Entropy of a four-state model with exclusions on the square lattice

Each site of the infinite square lattice is in one of the states a, b, c, d. Nearest neighbours may not form the pairs ad, bd, cc or dd, in either order. All allowed configurations have weight 1. Bound κ = lim Z^(1/N), where Z sums these weights on a rectangle of N sites with free boundaries. The entropy per site is ln κ.

Bounds are rounded outwards (lower ones down, upper ones up), and the gaps between them come from the printed numbers.

Let λₙ and μₙ be the growth factors of Z per row on an open strip and on a cylinder, with rows of n sites. Building Z column by column instead uses a matrix S that is symmetric, because the weights are mirror symmetric. Rayleigh's principle for S, with half of a strip as trial vector, gives κ^(n−m) ≥ λₙ/λₘ for odd m < n, and tr Sⁿ gives κⁿ ≤ μₙ for even n (Calkin–Wilf).

Each growth factor is the top eigenvalue of a transfer matrix T. Rows equivalent under spatial symmetry or exchanging a with b form one class, as do those joined by a slash, which continue alike. Entry (i, j) sums the weights of all rows of class j that can follow one of class i. Rows that are forbidden, or that nothing can follow, are left out.

Strip of 1, on a, c, d: T = [2 1 0; 2 0 1; 0 1 0] has the characteristic factor x³ − 2x² − 3x + 2, so λ₁ ≈ 2.8136.
Strip of 2, on aa/ab, ac, cd: T = [4 4 0; 4 2 1; 0 2 1] has the characteristic factor x³ − 7x² − 4x + 16, so λ₂ ≈ 7.2473. Closing it changes nothing, so μ₂ = λ₂.
Strip of 3, on aaa/aab/aba, aac/abc, aca/acb, acd, cac, cdc, dcd: T = [8 8 4 0 2 0 0; 8 4 4 2 0 0 0; 8 8 0 0 2 1 0; 0 4 0 0 2 1 0; 8 0 4 4 0 0 1; 0 0 4 4 0 0 1; 0 0 0 0 2 1 0], so λ₃ ≈ 18.977.
Cylinder of 3, on aaa/aab, aac/abc: T = [8 12; 8 8], so μ₃ = 8 + 4√6 ≈ 17.798.
Strip of 4, on aaaa/aaab/aaba/aabb/abab/abba, aaac/aabc/abac/abbc, aaca/aacb/abca/abcb, aacd/abcd, acac/acbc, acdc, caac/cabc, cacd, cdcd: T = [16 16 16 0 8 0 4 0 0; 16 8 16 4 4 0 0 2 0; 16 16 8 0 4 2 4 0 0; 0 8 0 0 4 2 4 0 0; 16 8 8 4 4 2 0 2 1; 0 0 8 4 4 2 0 2 1; 16 0 16 8 0 0 0 0 0; 0 8 0 0 4 2 0 2 1; 0 0 0 0 4 2 0 2 1] maps (290, 231, 239, 70, 195, 65, 181, 58, 21) to (14444, 11488, 11882, 3482, 9727, 3239, 9024, 2895, 1047), so 11882/239 ≤ λ₄ ≤ 2895/58. Numerically, λ₄ ≈ 49.774.
Cylinder of 4, on aaaa/aaab/aabb/abab, aaac/aabc/abac, acac/acbc, acdc, cdcd: T = [16 32 8 0 0; 16 24 4 2 0; 16 16 4 4 1; 0 8 4 4 1; 0 0 4 4 1] maps (270, 220, 186, 58, 21) to (12848, 10460, 8837, 2757, 997), so 997/21 ≤ μ₄ ≤ 12848/270. Numerically, μ₄ ≈ 47.558.

Each eigenvalue lies between a Rayleigh quotient and the largest ratio (Tv)ᵢ/vᵢ of a positive vector (Collatz–Wielandt), and what follows uses those enclosures unrounded, or the exact values. The table takes the best m, and gives the least gap so far in ln κ over the entropy, Δ ≈ 0.964 per site. The time at n = 5 includes finding μ₅.
n | m | κ ≥ | κ ≤ | gap/Δ | time
2 | 1 | 2.5758 | 2.6921 | 4.6% | <0.01 s
3 | 1 | 2.5970 | – | 3.7% | <0.01 s
4 | 3 | 2.6228 | 2.6261 | 0.13% | <0.01 s
5 | 3 | 2.6230 | – | 0.12% | 0.02 s
6 | 5 | 2.62338 | 2.62356 | 0.0071% | 0.07 s
7 | 5 | 2.62338 | – | 0.0071% | 0.07 s
8 | 7 | 2.623389 | 2.623403 | 0.00055% | 2 s
9 | 7 | 2.623389 | – | 0.00055% | 2 s

Parity matters here: μ₃^(1/3) = 2.611 is below κ.

Altogether 2.623389 ≤ κ ≤ 2.623403, so 0.9644669 ≤ ln κ ≤ 0.9644724. With activities exp(∓0.005) for state c, μ₈ gives κ ≤ 2.621101 and κ ≤ 2.625713. By convexity, with κ ≥ 2.623389, its share ρ of the sites obeys 0.1745 ≤ ρ ≤ 0.1771.